Envelope bounds from Coulomb and oscillator tangents

(a) A particle in three dimensions has H = −∇² + V with V = √r/2 − 8/r (ħ²/2m = 1). E(n, ℓ) is the level with n radial nodes and angular momentum ℓ. Enclose E(0, 2), E(1, 0) and E(1, 2).
(b) As in (a), with V = √r − 8/r.
(c) As in (a), with V = 8√r − 8/r.

Bounds are rounded outwards (lower ones down, upper ones up). Percentage gaps come from the rounded numbers as printed.

(a) Here V′ = 1/(4√r) + 8/r², and
  (r²V′)′ = 3√r/8 ≥ 0
  (V′/r)′ = −3/(8r^(5/2)) − 24/r⁴ ≤ 0
So V is convex in −1/r and concave in r². It lies above each tangent A − Z/r, with levels A − Z²/(2n + 2ℓ + 2)², and below each tangent B + ω²r², with levels B + ω(4n + 2ℓ + 3).

E(0, 2). The best Coulomb contact solves r³V′ = 18, near r = 2.06. At r = 9/4, Z = r²V′ = 283/32 and A = V + rV′ = 9/8, so E ≥ 9/8 − (283/192)² > −1.05. For the oscillator r³V′ = 49/2 near 2.69. At r = 25/9, ω² = V′/(2r) = 26703/125000 and B = V − rV′/2 = −739/200, so E ≤ −739/200 + 7√(26703/125000) < −0.45.

E(1, 0). The best Coulomb contact solves r³V′ = 8, near r = 0.971. At r = 1, Z = r²V′ = 33/4 and A = V + rV′ = 3/4, so E ≥ 3/4 − (33/16)² = −897/256 > −3.51. For the oscillator r³V′ = 49/2 near 2.69. At r = 4, ω² = V′/(2r) = 5/64 and B = V − rV′/2 = −9/4, so E ≤ −9/4 + 7√(5/64) = 7√5/8 − 9/4 < −0.29.

E(1, 2). The best Coulomb contact solves r³V′ = 32, near r = 3.36. At r = 49/16, Z = r²V′ = 2391/256 and A = V + rV′ = 21/16, so E ≥ 21/16 − (2391/2048)² > −0.06. For the oscillator r³V′ = 121/2 near 5.42. At r = 25/4, ω² = V′/(2r) = 381/15625 and B = V − rV′/2 = −393/400, so E ≤ −393/400 + 11√(381/15625) < 0.74.

The bounds, and their gap as a share of the state's kinetic energy, are
level | lower | upper | numerical (uncertified) | kinetic energy (uncertified) | gap
E(0, 2) | −1.05 | −0.45 | −1.003 | 2.14 | 28%
E(1, 0) | −3.51 | −0.29 | −3.408 | 4.29 | 75%
E(1, 2) | −0.06 | 0.74 | 0.061 | 1.46 | 55%

(b) Here V′ = 1/(2√r) + 8/r², and
  (r²V′)′ = 3√r/4 ≥ 0
  (V′/r)′ = −3/(4r^(5/2)) − 24/r⁴ ≤ 0
So V is convex in −1/r and concave in r².

E(0, 2). The best Coulomb contact solves r³V′ = 18, near r = 1.93. At r = 16/9, Z = r²V′ = 248/27 and A = V + rV′ = 2, so E ≥ 2 − (124/81)² = −2254/6561 > −0.35. For the oscillator r³V′ = 49/2 near 2.47. At r = 9/4, ω² = V′/(2r) = 310/729 and B = V − rV′/2 = −101/24, so E ≤ −101/24 + 7√(310/729) < 0.36.

E(1, 0). The best Coulomb contact solves r³V′ = 8, near r = 0.946. At r = 1, Z = r²V′ = 17/2 and A = V + rV′ = 3/2, so E ≥ 3/2 − (17/8)² = −193/64 > −3.02. For the oscillator r³V′ = 49/2 near 2.47. At r = 9/4, ω² = V′/(2r) = 310/729 and B = V − rV′/2 = −101/24, so E ≤ −101/24 + 7√(310/729) < 0.36.

E(1, 2). The best Coulomb contact solves r³V′ = 32, near r = 3.01. At r = 25/9, Z = r²V′ = 557/54 and A = V + rV′ = 5/2, so E ≥ 5/2 − (557/432)² > 0.83. For the oscillator r³V′ = 121/2 near 4.65. At r = 4, ω² = V′/(2r) = 3/32 and B = V − rV′/2 = −3/2, so E ≤ −3/2 + 11√(3/32) = 11√6/8 − 3/2 < 1.87.

The bounds, and their gap as a share of the state's kinetic energy, are
level | lower | upper | numerical (uncertified) | kinetic energy (uncertified) | gap
E(0, 2) | −0.35 | 0.36 | −0.259 | 2.45 | 29%
E(1, 0) | −3.02 | 0.36 | −2.824 | 4.56 | 74%
E(1, 2) | 0.83 | 1.87 | 1.048 | 1.83 | 57%

(c) Here V′ = 4/√r + 8/r², and
  (r²V′)′ = 6√r ≥ 0
  (V′/r)′ = −6/r^(5/2) − 24/r⁴ ≤ 0
So V is convex in −1/r and concave in r².

E(0, 2). The best Coulomb contact solves r³V′ = 18, near r = 1.30. At r = 49/36, Z = r²V′ = 775/54 and A = V + rV′ = 14, so E ≥ 14 − (775/324)² > 8.27. For the oscillator r³V′ = 49/2 near 1.55. At r = 25/16, ω² = V′/(2r) = 32384/15625 and B = V − rV′/2 = −9/50, so E ≤ −9/50 + 7√(32384/15625) < 9.90.

E(1, 0). The best Coulomb contact solves r³V′ = 8, near r = 0.754. At r = 16/25, Z = r²V′ = 1256/125 and A = V + rV′ = 48/5, so E ≥ 48/5 − (314/125)² = 51404/15625 > 3.28. For the oscillator r³V′ = 49/2 near 1.55. At r = 16/9, ω² = V′/(2r) = 1593/1024 and B = V − rV′/2 = 5/4, so E ≤ 5/4 + 7√(1593/1024) = 5/4 + 21√177/32 < 9.99.

E(1, 2). The best Coulomb contact solves r³V′ = 32, near r = 1.81. At r = 16/9, Z = r²V′ = 472/27 and A = V + rV′ = 16, so E ≥ 16 − (59/27)² = 8183/729 > 11.22. For the oscillator r³V′ = 121/2 near 2.52. At r = 9/4, ω² = V′/(2r) = 688/729 and B = V − rV′/2 = 11/3, so E ≤ 11/3 + 11√(688/729) = 11/3 + 44√43/27 < 14.36.

The bounds, and their gap as a share of the state's kinetic energy, are
level | lower | upper | numerical (uncertified) | kinetic energy (uncertified) | gap
E(0, 2) | 8.27 | 9.90 | 8.782 | 5.49 | 30%
E(1, 0) | 3.28 | 9.99 | 4.775 | 7.60 | 88%
E(1, 2) | 11.22 | 14.36 | 12.457 | 5.21 | 60%